The bottom of a frustrated band on an infinite decorated chain of three sites per cell

The operator cᵢ† puts a particle on site i. H is the sum of h over all shifts of the site numbers by multiples of 3. Enclose the lowest one-particle energy E₀ for
  (a) h = (2c₁†c₃ + c₁†c₄ + c₁†c₅ + c₂†c₃ − c₂†c₄ + c₂†c₅ + h.c.) + 2c₂†c₂
  (b) h = (c₁†c₃ + 2c₁†c₄ + c₁†c₅ − 2c₂†c₃ − 2c₂†c₄ + c₂†c₅ + h.c.) + 2c₁†c₁ + c₂†c₂ + c₃†c₃
  (c) h = (2c₁†c₃ − c₁†c₄ − c₁†c₅ − c₂†c₃ + 2c₂†c₄ + 2c₂†c₅ + h.c.) − c₂†c₂ − c₃†c₃
  (d) h = (c₁†c₃ + 2c₁†c₄ − c₁†c₅ − c₂†c₃ + c₂†c₄ − c₂†c₅ + h.c.) + 2c₁†c₁ − c₂†c₂ + 2c₃†c₃

Bounds, including intermediate ones, are rounded outwards (lower ones down, upper ones up). Percentages come from the rounded numbers as printed.

(a) For amplitudes that gain a phase z = exp(ik) per cell, H becomes
  [z + z⁻¹, z − z⁻¹, 2]
  [z⁻¹ − z, 2 + z + z⁻¹, 1]
  [2, 1, 0]
Making every hopping negative can only lower E₀, as replacing ψ by |ψ| shows. The least ratio Hψ/ψ of any positive ψ is then a lower bound (Barta). With all hoppings negative and z = 1, (5, 3, 3) goes to (−22, −13, −13), so E₀ ≥ −22/5 = −4.4.

With the true signs, and x = cos k in [−1, 1], the leading minors of H + 3.4 are
  2x + 3.4 ≥ 1.4, least at x = −1
  8x² + 17.6x + 14.36 ≥ 4.76, least at x = −1
  27.2x² + 49.84x + 23.824 ≥ 0.9928, least at x ≈ −0.916
The last is never negative and the others are positive, so by Sylvester's criterion E₀ ≥ −3.4. But det(H + 3.3) = 26.4x² + 46.76x + 20.017 is −0.683 at x = −0.9, so a level lies below −3.3.

Hence −3.4 ≤ E₀ ≤ −3.3, a gap of 2.5% of the upper bound's depth below the spectrum's mean (at 2/3). Numerically (uncertified) E₀ ≈ −3.3418, so the lower bound has 58% of the slack.

(b) Now H(z) is
  [2 + 2z + 2z⁻¹, z − 2z⁻¹, 1]
  [z⁻¹ − 2z, 1 + z + z⁻¹, −2]
  [1, −2, 1]
With all hoppings negative and z = 1, (9, 8, 4) goes to (−46, −43, −21), so E₀ ≥ −43/8 ≥ −5.38.

With the true signs, the leading minors of H + 3.7 are
  4x + 5.7 ≥ 1.7, least at x = −1
  16x² + 30.2x + 17.79 ≥ 3.5393, least at x ≈ −0.944
  75.2x² + 127.94x + 56.113 ≥ 1.6959, least at x ≈ −0.851
So E₀ ≥ −3.7. But det(H + 3.6) = 73.6x² + 122.16x + 50.096 is −0.528 at x = −0.8, so a level lies below −3.6.

Hence −3.7 ≤ E₀ ≤ −3.6, a gap of 2.0% of the upper bound's depth below the spectrum's mean (at 4/3). Numerically E₀ ≈ −3.6265, so the lower bound has 74% of the slack.

(c) Now H(z) is
  [−z − z⁻¹, −z + 2z⁻¹, 2]
  [−z⁻¹ + 2z, −1 + 2z + 2z⁻¹, −1]
  [2, −1, −1]
With all hoppings negative and z = 1, (5, 7, 3) goes to (−37, −53, −20), so E₀ ≥ −53/7 ≥ −7.58.

With the true signs, the leading minors of H + 5.3 are
  −2x + 5.3 ≥ 3.3, least at x = 1
  12.6x + 13.79 ≥ 1.19, least at x = −1
  36.18x + 36.797 ≥ 0.617, least at x = −1
So E₀ ≥ −5.3. But det(H + 5.2) = 34.08x + 31.928 is −2.152 at x = −1, so a level lies below −5.2.

Hence −5.3 ≤ E₀ ≤ −5.2, a gap of 2.2% of the upper bound's depth below the spectrum's mean (at −2/3). Numerically E₀ ≈ −5.2784, so the upper bound has 78% of the slack.

(d) Now H(z) is
  [2 + 2z + 2z⁻¹, −z + z⁻¹, 1]
  [−z⁻¹ + z, −1 − z − z⁻¹, −1]
  [1, −1, 2]
With all hoppings negative and z = 1, (3, 4, 1) goes to (−15, −19, −5), so E₀ ≥ −5.

With the true signs, the leading minors of H + 3.2 are
  4x + 5.2 ≥ 1.2, least at x = −1
  −4x² − 1.6x + 7.44 ≥ 1.84, least at x = 1
  −20.8x² − 10.32x + 31.288 ≥ 0.168, least at x = 1
So E₀ ≥ −3.2. But det(H + 3.1) = −20.4x² − 11.18x + 27.021 is −4.559 at x = 1, so a level lies below −3.1.

Hence −3.2 ≤ E₀ ≤ −3.1, a gap of 2.4% of the upper bound's depth below the spectrum's mean (at 1). Numerically E₀ ≈ −3.1965, so the upper bound has 97% of the slack.